Delsarte–Yudin bounds for 104 particles on the sphere S³ with the inverse-cube repulsion 1/r³

N = 104 classical particles lie on the unit sphere in ℝ⁴, and r is the chord between two. The energy E sums 1/r³ over all 5356 pairs, and E₀ is its minimum.

Bounds are rounded outwards (lower ones down, upper ones up). Gaps come from the printed bounds, and shares of the gap are rounded so that they add up.

With t = x·y = 1 − r²/2, a pair has f(t) = 1/(2 − 2t)^(3/2). The zonal polynomials of S³ are P₁ = t, P₂ = (4t² − 1)/3, P₃ = 2t³ − t, P₄ = (16t⁴ − 12t² + 1)/5, P₅ = (16t⁵ − 16t³ + 3t)/3, P₆ = (64t⁶ − 80t⁴ + 24t² − 1)/7, … By the addition theorem, each structure factor S_k = 1 + (1/52) Σ_pairs P_k(t) is a sum of squares. For h = Σ c_k P_k,
E = 5408 c₀ − 52 h(1) + Σ_pairs (f − h) + 52 Σ_(k≥1) c_k S_k,
so E₀ ≥ 5408 c₀ − 52 h(1) if h ≤ f and c₁, c₂, … ≥ 0.

Where should h touch f? The uniform moments are ⟨t^j⟩ = 0, 1/4, 0, 1/8, 0, 5/64, 0, 7/128, 0, … If S₁ to S_m vanished, a particle's 103 partners would have Σ t^j = 104⟨t^j⟩ − 1 = −1, 25, −1, 12, −1, 57/8, −1, 75/16, −1, … up to j = m. Rule m, the Gauss or Radau quadrature for these sums, puts w partners at each root t of a polynomial. As f's derivatives are nonnegative, its Hermite interpolant there is an h ≤ f. Each has c_k ≥ 0, and proves E₀ ≥ 52 Σ w f. The last column is the rule's own 1 + Σ w P_(m+1)(t), which no real configuration can make negative. The table skips some m, and its entries are calculated from the unrounded t and w.
m | polynomial | t (w) | f(t) | lower bound | S_(m+1)
1 | 103t + 1 | −0.010 (103) | 0.3485 | 1866 | −33
2 | (t + 1)(17t − 4) | −1 (20.43), 4/17 (82.57) | 0.1250, 0.5287 | 2402 | −37
3 | 33t² + t − 8 | −0.508 (50.93), 0.477 (52.07) | 0.1910, 0.9360 | 3039 | −19
4 | (t + 1)(24t² − 7t − 4) | −1 (7.22), −0.288 (56.82), 0.579 (38.96) | 0.1250, 0.2420, 1.296 | 3386 | −20
5 | 90t³ + 6t² − 43t − 1 | −0.714 (25.14), −0.023 (50.83), 0.671 (27.04) | 0.1576, 0.3416, 1.870 | 3737 | −12
7 | 296t⁴ + 40t³ − 207t² − 15t + 16 | −0.816 (13.58), −0.335 (35.91), 0.262 (37.05), 0.755 (16.46) | 0.1444, 0.2292, 0.5574, 2.910 | 4095 | −7.7
8 | (t + 1)(640t⁴ − 136t³ − 384t² + 51t + 24) | −1 (1.75), −0.699 (19.74), −0.203 (35.54), 0.341 (31.9), 0.774 (14.08) | 0.1250, 0.1596, 0.2679, 0.6609, 3.288 | 4172.8 | −6.6
9 | 784t⁵ + 240t⁴ − 688t³ − 144t² + 111t + 9 | −0.877 (7.61), −0.541 (23.28), −0.076 (32.47), 0.403 (27.12), 0.786 (12.51) | 0.1374, 0.1848, 0.3166, 0.7662, 3.572 | 4216.5 | −2.5
10 | (t + 1)(816t⁵ + 80t⁴ − 680t³ − 48t² + 102t + 3) | −1 (0.83), −0.810 (10.52), −0.468 (23.59), −0.029 (30.46), 0.421 (25.47), 0.789 (12.13) | 0.1250, 0.1451, 0.1987, 0.3386, 0.8025, 3.642 | 4225.2 | 2.4
At m = 11, 104t⁶ + 168t⁵ − 60t⁴ − 140t³ − 3t² + 21t + 1 has a root outside (−1, 1). Rule 10 has S₁₂ = 10, S₁₃ = −2.6, S₁₄ = −3.3, S₁₅ = 1.1, S₁₆ = 1.4.

For an explicit h of degree 5, round the nodes to −0.7, −0.7, 0, 0, 0.7, 0.7 (doubled where h is tangent). Calculated unrounded and shown to 5 decimals, f's divided differences are
order 0: 0.15951, 0.15951, 0.35355, 0.35355, 2.15166, 2.15166
order 1: 0.14074, 0.27721, 0.53033, 2.56872, 10.75829
order 2: 0.19495, 0.3616, 2.91199, 11.69938
order 3: 0.23807, 1.8217, 12.55342
order 4: 1.13116, 7.66551
order 5: 4.66739
h = 0.15951 + 0.14074(t + 0.7) + 0.19495(t + 0.7)² + 0.23807(t + 0.7)²t + 1.13116(t + 0.7)²t² + 4.66739(t + 0.7)²t²(t − 0.7)
= 0.35355 + 0.53033t − 0.51839t² − 0.46532t³ + 4.39834t⁴ + 4.66739t⁵
= 0.77375 + 1.75623 P₁ + 2.08527 P₂ + 2.10104 P₃ + 1.37448 P₄ + 0.87514 P₅.
Here f − h = (t + 0.7)²t²(t − 0.7)² f⁽⁶⁾(ξ)/720 ≥ 0, h(1) = 8.9659 and E₀ ≥ 3718.

Rule 10 violates S₁₃ ≥ 0. Linear programs go further, with h ≤ f proved in interval arithmetic.
degree | k > 10 held at S_k ≈ 0 | nearest shells t (w) with w ≥ 0.01, uncertified | lower bound | next S_k ≤ −0.002 (k ≤ 30) | seconds
13 | 13 | −0.023 (30.03), 0.423 (25.29), 0.789 (12.1) | 4225.7 | S₁₄ = −5.7 | 0.09
14 | 13, 14 | 0.018 (25.65), 0.43 (24.35), 0.79 (12) | 4227.5 | S₁₅ = −4.3 | 0.08
15 | 13, 14, 15 | 0.103 (17.13), 0.441 (22.74), 0.79 (11.87) | 4229.4 | S₁₆ = −3.6 | 0.09
16 | 13, 14, 15, 16 | 0.197 (13.1), 0.455 (20.31), 0.791 (11.75) | 4231.0 | S₁₇ = −2.5 | 0.1
30 | 13, 14, 15, 16, 17, 21, 25, 26, 27 | 0.278 (12.72), 0.471 (16.96), 0.792 (11.66) | 4232.0 | – | 0.1

The best of 1000 numerical descents has, numerically, 32 kinds of site, with t from −0.997 to 0.830. Its verified energy gives 4232.0 ≤ E₀ ≤ 4248.6. Relative to the upper bound, the gap is 56% at degree 1, 43% at 2, 28% at 3, 20% at 4, 12% at 5, 3.6% at 7, 1.8% at 8, 0.76% at 9, 0.55% at 10, 0.54% at 13, 0.50% at 14, 0.45% at 15, 0.41% at 16 and 0.39% at 30.

Of the remaining gap of 16.6, Σ (f − h) supplies 43.2% (all shares are uncertified, and from unrounded values). Here the trial's pairs are assigned to the relaxed optimum's nearest shell in t, for the first 7 of 10:
r | partners, relaxed | partners, trial | share of gap
0.645 | 11.7 | 11.77 | 38.8%
1.028 | 17.0 | 17.77 | 3.6%
1.201 | 12.7 | 12.31 | 0.3%
1.427 | 15.3 | 14.79 | under 0.1%
1.501 | 11.8 | 11.6 | under 0.1%
1.643 | 8.82 | 9.58 | under 0.1%
1.742 | 10.0 | 9.92 | under 0.1%
The S_k supply 56.8%, with 14.5% from those that the next table leaves out. Forbidding P_k at degree 30 adds the last column to the relative gap. A 0 means zero within the solvers' tolerance.
k | c_k | relaxed S_k | trial S_k | share of gap | loss
1 | 2.35 | 0 | 5.1×10⁻⁵ | under 0.1% | 76%
2 | 3.29 | 0 | 0.00082 | 0.9% | 51%
6 | 2.16 | 0 | 0.0091 | 6.2% | 10%
8 | 0.772 | 0 | 0.023 | 5.6% | 2.9%
9 | 0.331 | 0 | 0.18 | 19.1% | 1.0%
10 | 0.0852 | 0 | 0.31 | 8.4% | 0.027%
11 | 0 | 5.0 | 4.3 | 0% | 0
12 | 0 | 3.9 | 3.6 | 0% | 0
13 | 0.0319 | 0 | 0.21 | 2.1% | 0.072%

No slack term can exceed the gap, so a ground state has every r ≥ 0.32 (by interval bounds on the last f − h; the trial's least is 0.584) and S₁ ≤ 16.6/(52c₁) ≤ 0.14, or |Σx| ≤ 3.9.